Certified correlations of the spin-(½, 3/2) Heisenberg comb

Each cell n ∈ ℤ has spins aₙ and bₙ of lengths ½ and 3/2 (ħ = 1), and

H = Σₙ [−aₙ·aₙ₊₁ + 0.75 aₙ·bₙ].

Bound the mean of O = aₙ·bₙ, averaged over n, in every ground state, and then other correlations.

Bounds are rounded outwards (lower ones down, upper ones up). Widths come from the printed bounds.

The spectrum of O runs from −1.25 to 0.75. A matrix-product state of bond dimension χ = 32 has energy at most U = −1.0644 per cell. A ground state of H is a trial state for H + tΣₙO, so if that operator's energy is at least L(t), then t⟨O⟩ ≥ L(t) − U.

For t = 2, that operator is the sum of the translates of

K = −a₁·a₂ + 1.375 a₁·b₁ + 1.375 a₂·b₂.

The lowest sectors of K begin at −(7 + 8√34)/16 ≈ −3.353 for total spin 0, −3.418 for 1 and −3.535 for 2. So ⟨O⟩ ≥ (−3.535 + 1.0644)/2 ≥ −1.236.

For t = −0.5, take

K = −a₁·a₂ + 0.125 a₁·b₁ + 0.125 a₂·b₂.

The lowest sectors of K begin at (3 − 4√6)/16 ≈ −0.425 for total spin 0, −0.465 for 1 and −0.514 for 2. So ⟨O⟩ ≤ (−0.514 + 1.0644)/(−0.5) ≤ −1.100.

Averaged over translations, any state's density matrix on the consecutive sites a₁, b₁, a₂, b₂, a₃, b₃, a₄, b₄ (written a₁…b₄) has equal marginals on its first and last six spins. Minimizing the energy over all such matrices, at round values of t picked with hindsight from the optimization below, gives:

t | L(t) | ⟨O⟩
−0.2 | −0.8307 | ≤ −1.168
−0.1 | −0.9474 | ≤ −1.170
−0.05 | −1.0063 | ≤ −1.162
0.1 | −1.1849 | ≥ −1.205
0.2 | −1.3051 | ≥ −1.204
0.5 | −1.670 | ≥ −1.212

With t optimized for each side, and shown rounded, the interval closes as follows. Each row rests on separate certificates, which are not printed. At infinite t, H drops out, which leaves a bound on O alone, such as an end of its spectrum. Widths are fractions of the operator's spectral range.

best cluster tried of each length, by L(0) | L(0) | best t (lower, upper) | ⟨O⟩ | width | time
a₁b₁a₂ | −1.188 | ∞, −0.75 | −1.25 to −1.085 | 8.3% | 0.05 s
a₁…b₂ | −1.089 | 1.4, −0.49 | −1.235 to −1.101 | 6.7% | 0.1 s
b₁…b₃ | −1.0700 | 0.42, −0.25 | −1.216 to −1.144 | 3.6% | 0.2 s
b₁…a₄ | −1.0694 | 0.388, −0.239 | −1.214 to −1.146 | 3.4% | 0.1 s
b₁…b₄ | −1.0656 | 0.16, −0.1275 | −1.204 to −1.171 | 1.7% | 0.9 s
a₁…b₄ | −1.0656 | 0.16, −0.127 | −1.204 to −1.171 | 1.7% | 5 s

Without any U, a₁…b₄ allows −1.25 to 0.75; with U = −0.812 (χ = 1), −1.25 to −0.749; with U = −1.051 (χ = 2), −1.233 to −1.118; with U = −1.06417 (χ = 4), −1.205 to −1.169.

The same method bounds other means. The last two columns, from the density matrix that gives L(0) and from the trial state, are uncertified.

operator | spectral range | proved on a₁…b₄ | width | at L(0) | trial state
aₙ·aₙ₊₁ | 1 | 0.161 to 0.187 | 2.6% | 0.174 | 0.171
aₙ·bₙ | 2 | −1.204 to −1.171 | 1.7% | −1.188 | −1.191
bₙ·aₙ₊₁ | 2 | −0.655 to −0.563 | 4.6% | −0.609 | −0.603
bₙ·bₙ₊₁ | 6 | 1.929 to 2.031 | 1.7% | 1.984 | 1.973
bₙ·aₙ₊₂ | 2 | −0.580 to −0.472 | 5.4% | −0.527 | −0.494
aₙ·aₙ₊₂ | 1 | 0.125 to 0.167 | 4.2% | 0.147 | 0.132
bₙ·bₙ₊₂ | 6 | 1.810 to 1.971 | 2.7% | 1.904 | 1.854
bₙ·aₙ₊₃ | 2 | −0.654 to −0.427 | 11% | −0.609 | −0.467
aₙ·aₙ₊₃ | 1 | 0.100 to 0.187 | 8.7% | 0.174 | 0.121

These averages over n have consequences. The spins aₙ and bₙ are entangled for at least some n, as −1.171 < −0.75, the limit for separable states.